A particle in a polyiamond of 33 triangles

·· ·· ▲A ▼B ▲C ▼D ·· ··
▼E ▲F ▼G ▲H ▼I ▲J ▼K ▲L
▲M ▼N ▲O ▼P ▲Q ▼R ▲S ▼T
▼U ▲V ▼W ▲X ▼Y ▲Z ▼a ▲b
·· ▼c ▲d ▼e ▲f ▼g ·· ··

These equilateral triangles of side 1 are joined along their common edges. Bound the lowest eigenvalue λ₁ of the continuum −∇² with hard walls. Then enclose the next levels.

Bounds are rounded outwards (lower ones down, upper ones up), and the tabulated levels μ are rounded down. Gaps and ratios come from the printed bounds.

The area is 33√3/4, so Faber–Krahn gives λ₁ ≥ 1.271. Along the three lattice directions, chord lengths ℓ are at most (5, 4, 4) in H, I, O, P and W; (4, 4, 4) in F, G, J, N, Q, R, S, X, Y, Z and a; (5, 4, 3) in V. Each chord costs at least π²/ℓ², |∇ψ|² is 2/3 of the three squared derivatives' sum, and no triangle, listed or not, has a smaller Σ1/ℓ² than the first, so λ₁ ≥ (2π²/3)(1/25 + 1/16 + 1/16) ≥ 1.085.

Crouzeix–Raviart functions are linear on each triangle and match only at edge midpoints. Their lowest level μ obeys μu = 16u − 4s, where s sums u over the other edges of an edge's two triangles. By Collatz–Wielandt, the largest s/u for any positive u on the 41 inner edges bounds μ from below:

edge | u | s | s/u ≤
AB | 15 | 32 + 21 = 53 | 3.534
AG | 32 | 15 + 44 + 59 = 118 | 3.688
BC | 21 | 15 + 18 + 43 = 76 | 3.620
CD | 18 | 21 + 43 = 64 | 3.556
CI | 43 | 21 + 18 + 64 + 55 = 158 | 3.675
EF | 25 | 44 + 45 = 89 | 3.560
FG | 44 | 32 + 25 + 45 + 59 = 161 | 3.660
FN | 45 | 25 + 44 + 34 + 62 = 165 | 3.667
GH | 59 | 32 + 44 + 64 + 78 = 218 | 3.695
HI | 64 | 43 + 59 + 78 + 55 = 235 | 3.672
HP | 78 | 59 + 64 + 80 + 85 = 288 | 3.693
IJ | 55 | 43 + 64 + 35 + 61 = 203 | 3.691
JK | 35 | 55 + 61 + 13 = 129 | 3.686
JR | 61 | 55 + 35 + 77 + 58 = 225 | 3.689
KL | 13 | 35 + 12 = 47 | 3.616
LT | 12 | 13 + 31 = 44 | 3.667
MN | 34 | 45 + 16 + 62 = 123 | 3.618
MU | 16 | 34 + 25 = 59 | 3.688
NO | 62 | 45 + 34 + 80 + 70 = 229 | 3.694
OP | 80 | 78 + 62 + 70 + 85 = 295 | 3.688
OW | 70 | 62 + 80 + 50 + 65 = 257 | 3.672
PQ | 85 | 78 + 80 + 77 + 79 = 314 | 3.695
QR | 77 | 61 + 85 + 79 + 58 = 283 | 3.676
QY | 79 | 85 + 77 + 69 + 61 = 292 | 3.697
RS | 58 | 61 + 77 + 31 + 43 = 212 | 3.656
ST | 31 | 12 + 58 + 43 = 113 | 3.646
Sa | 43 | 58 + 31 + 44 + 24 = 157 | 3.652
UV | 25 | 16 + 50 + 24 = 90 | 3.600
VW | 50 | 70 + 25 + 24 + 65 = 184 | 3.680
Vc | 24 | 25 + 50 + 13 = 88 | 3.667
WX | 65 | 70 + 50 + 69 + 50 = 239 | 3.677
XY | 69 | 79 + 65 + 50 + 61 = 255 | 3.696
Xe | 50 | 65 + 69 + 24 + 25 = 183 | 3.660
YZ | 61 | 79 + 69 + 44 + 33 = 225 | 3.689
Za | 44 | 43 + 61 + 33 + 24 = 161 | 3.660
Zg | 33 | 61 + 44 + 16 = 121 | 3.667
ab | 24 | 43 + 44 = 87 | 3.625
cd | 13 | 24 + 24 = 48 | 3.693
de | 24 | 50 + 13 + 25 = 88 | 3.667
ef | 25 | 50 + 24 + 16 = 90 | 3.600
fg | 16 | 33 + 25 = 58 | 3.625

So μ ≥ 16 − 4×292/79 = 96/79, from QY. Liu's bound 1/λ₁ ≤ 1/μ + (0.1893h)² allows for what such functions miss on triangles of side h. With h = 1 it gives λ₁ ≥ 1.164. From above, take a continuous piecewise linear ψ with these values on the lattice with h = 1/2, where dots lie on the wall:

             ·   ·   ·   ·   ·
           ·   3   4   2   ·
 ·   ·   ·   6   8   7   ·   ·   ·
   ·   3   8  12  13  10   6   3   ·
     ·   9  15  18  17  13   8   3   ·
   ·   7  14  19  20  17  12   6   ·
 ·   4  11  17  20  19  15   8   ·
   ·   6  12  16  17  14   9   3   ·
     ·   6  10  12  11   7   ·   ·   ·
       ·   4   6   6   4   ·
         ·   ·   ·   ·   ·

With Σψ² = 6386 and Σψψ′ = 17426 over neighbouring pairs, λ₁ ≤ 32(19158 − 17426)/(19158 + 17426) ≤ 1.515. On finer meshes, the same two methods give:

h | edges | μ | lower | upper | gap/upper | time
1/2 | 181 | 1.379 | 1.362 | 1.508 | 9.7% | 10 ms
1/4 | 758 | 1.412 | 1.407 | 1.458 | 3.5% | 30 ms
1/8 | 3100 | 1.4245 | 1.423 | 1.441 | 1.2% | 70 ms
1/16 | 12536 | 1.429088 | 1.4288 | 1.4352 | 0.45% | 1.3 s (also bounding λ₂ to λ₉)

The finest mesh also proves λ₂ ≥ ρ = 3.44. For a normalized trial state u of energy Λ < ρ and a field σ with div σ = −Λu, let η² = ∫|σ − ∇u|². Lehmann–Goerisch gives 1/λ₁ ≤ 1/Λ + ρη²/(Λ²(ρ − Λ)).

degree | triangles | η² | lower | upper Λ | gap/upper | time
2 | 132 | 0.0112 | 1.421 | 1.441 | 1.4% | 20 ms
4 | 132 | 0.0026 | 1.4291 | 1.4336 | 0.31% | 20 ms
2 | 240, graded | 0.0017 | 1.4305 | 1.4335 | 0.21% | 10 ms
4 | 348, graded | 1.26×10⁻⁵ | 1.431949 | 1.431971 | 0.0015% | 40 ms

With λ₆ ≥ 7.44 and five trial states of degree 4, the matrix form of the same bound gives:

level | Liu, h = 1/16 | lower | upper | upper over λ₁'s
2 | 3.442 | 3.45148 | 3.45162 | 2.41
3 | 3.698 | 3.70615 | 3.70621 | 2.59
4 | 5.999 | 6.01046 | 6.01064 | 4.20
5 | 6.485 | 6.50524 | 6.50621 | 4.54